Weighted Anderson clusters for a spin-(1, 3/2) Heisenberg strip with two sites, one triangle and one square per cell

Each cell n ∈ ℤ has spins aₙ and bₙ of lengths 1 and 3/2 (ħ = 1), and

H = Σₙ [aₙ·bₙ + bₙ·aₙ₊₂ + aₙ·aₙ₊₁ + bₙ·bₙ₊₂].

Bound the ground-state energy per cell, e, by sharing each coupling among its copies in a finite cluster, equally and then optimally.

Gaps come from the printed, rounded bounds. A tiny safety margin can put a bound just below a level that is a round number.

If the translates of K add up to H, then e is at least K's lowest level. All bounds are verified and rounded outwards. On the consecutive sites b₁, a₂, b₂, a₃, b₃ (written b₁…b₃), equal shares give

K = (1/2) (a₂·b₂ + a₃·b₃) + b₁·a₃ + a₂·a₃ + b₁·b₃.

The lowest sectors of K begin at −6.612 for total spin ½ (15 multiplets), −6.8261 for 3/2 (24), −5.650 for 5/2 (24) and −4.040 for 7/2 (18). So e ≥ −6.827.

The lowest multiplet has ⟨a₂·b₂⟩ = −1.90 and ⟨a₃·b₃⟩ = 1.25. To first order, moving part of a positive coupling to a copy with a higher mean raises the level. Optimizing and rounding gives

K = a₃·b₃ + b₁·a₃ + a₂·a₃ + b₁·b₃.

The lowest sectors of K begin at −5.75000 for total spin ½, −5.75000 for 3/2, −5.75 for 5/2 and −4.75 for 7/2. So e ≥ −5.75001. These shares leave b₂ out altogether. This cluster's −5.75 in the table below was confirmed in exact arithmetic.

Matrix-product states of bond dimension χ give e ≤ −4.093 (χ = 2), −4.384 (χ = 4), −4.564 (χ = 8), −4.633 (χ = 16), −4.664 (χ = 32) and −4.676 (χ = 48). For 5 of the 7 clusters tried, picked by their results, the table has the lower bound with equal shares, that level's total spin, and the bound with optimized shares. A gap is the distance to −4.676 as a fraction of |e| ≈ 4.676.

cluster | spins | states | equal shares | total spin | gap | optimized | gap | time
b₁…b₃ | 5 | 576 | −6.827 | 3/2 | 46% | −5.75 | 23% | 0.04 s
b₁…a₄ | 6 | 1728 | −7.25001 | ½ | 55% | −5.493 | 17% | 0.1 s
a₁…a₄ | 7 | 5184 | −7.156 | 3/2 | 53% | −5.488 | 17% | 0.5 s
b₁…b₄ | 7 | 6912 | −6.010 | 1 | 29% | −5.480 | 17% | 0.2 s
a₁…b₄ | 8 | 20736 | −6.404 | 0 | 37% | −5.476 | 17% | 1 s

So −5.476 ≤ e ≤ −4.676. The lower bound comes from the row a₁…b₄, by a separate certificate that is not printed. Optimized, b₁…b₃ already beats the −6.010 of seven spins with equal shares. On b₁…a₄ optimizing gains 1.75701. With the rest kept equal, reweighting aₙ·bₙ alone recovers 25% of the unrounded gain; bₙ·aₙ₊₂ alone, 25%; aₙ·aₙ₊₁ alone, under 0.1% (separate gains need not add up).

On a₁…b₄, the rounded shares below, listed from left to right, prove e ≥ −5.478. This cluster's −5.476 in the table above uses the shares before rounding. At the optimum, some state of the lowest level gives all copies of a term one mean. The means are uncertified.

term | copies' means at equal shares | new shares | common mean at the optimum | trial state
aₙ·bₙ | −1.57, −1.42, 1.32, 1.38 | 0.03, 0.01, 0.82, 0.14 | −0.724 | −0.641
bₙ·aₙ₊₂ | −1.65, −1.86 | 0.86, 0.14 | −0.808 | −0.633
aₙ·aₙ₊₁ | −1.49, −1.24, −1.36 | −0.01, 0.47, 0.54 | −1.186 | −1.219
bₙ·bₙ₊₂ | −3.25, −3.18 | 0.79, 0.21 | −2.757 | −2.185

With coupling J on bₙ·bₙ₊₂, the cluster b₁…b₃ has these rounded best shares. The upper bounds use χ ≤ 16.

J | equal-share bound | shares of aₙ·bₙ | e ≥ | e ≤
0.25 | −4.758 | 0, 1 | −4.4375 | −4.192
0.5 | −5.246 | 0, 1 | −4.375 | −3.871
1.5 | −8.545 | 0, 1 | −7.625 | −5.829
2 | −10.328 | 0, 1 | −9.5 | −7.134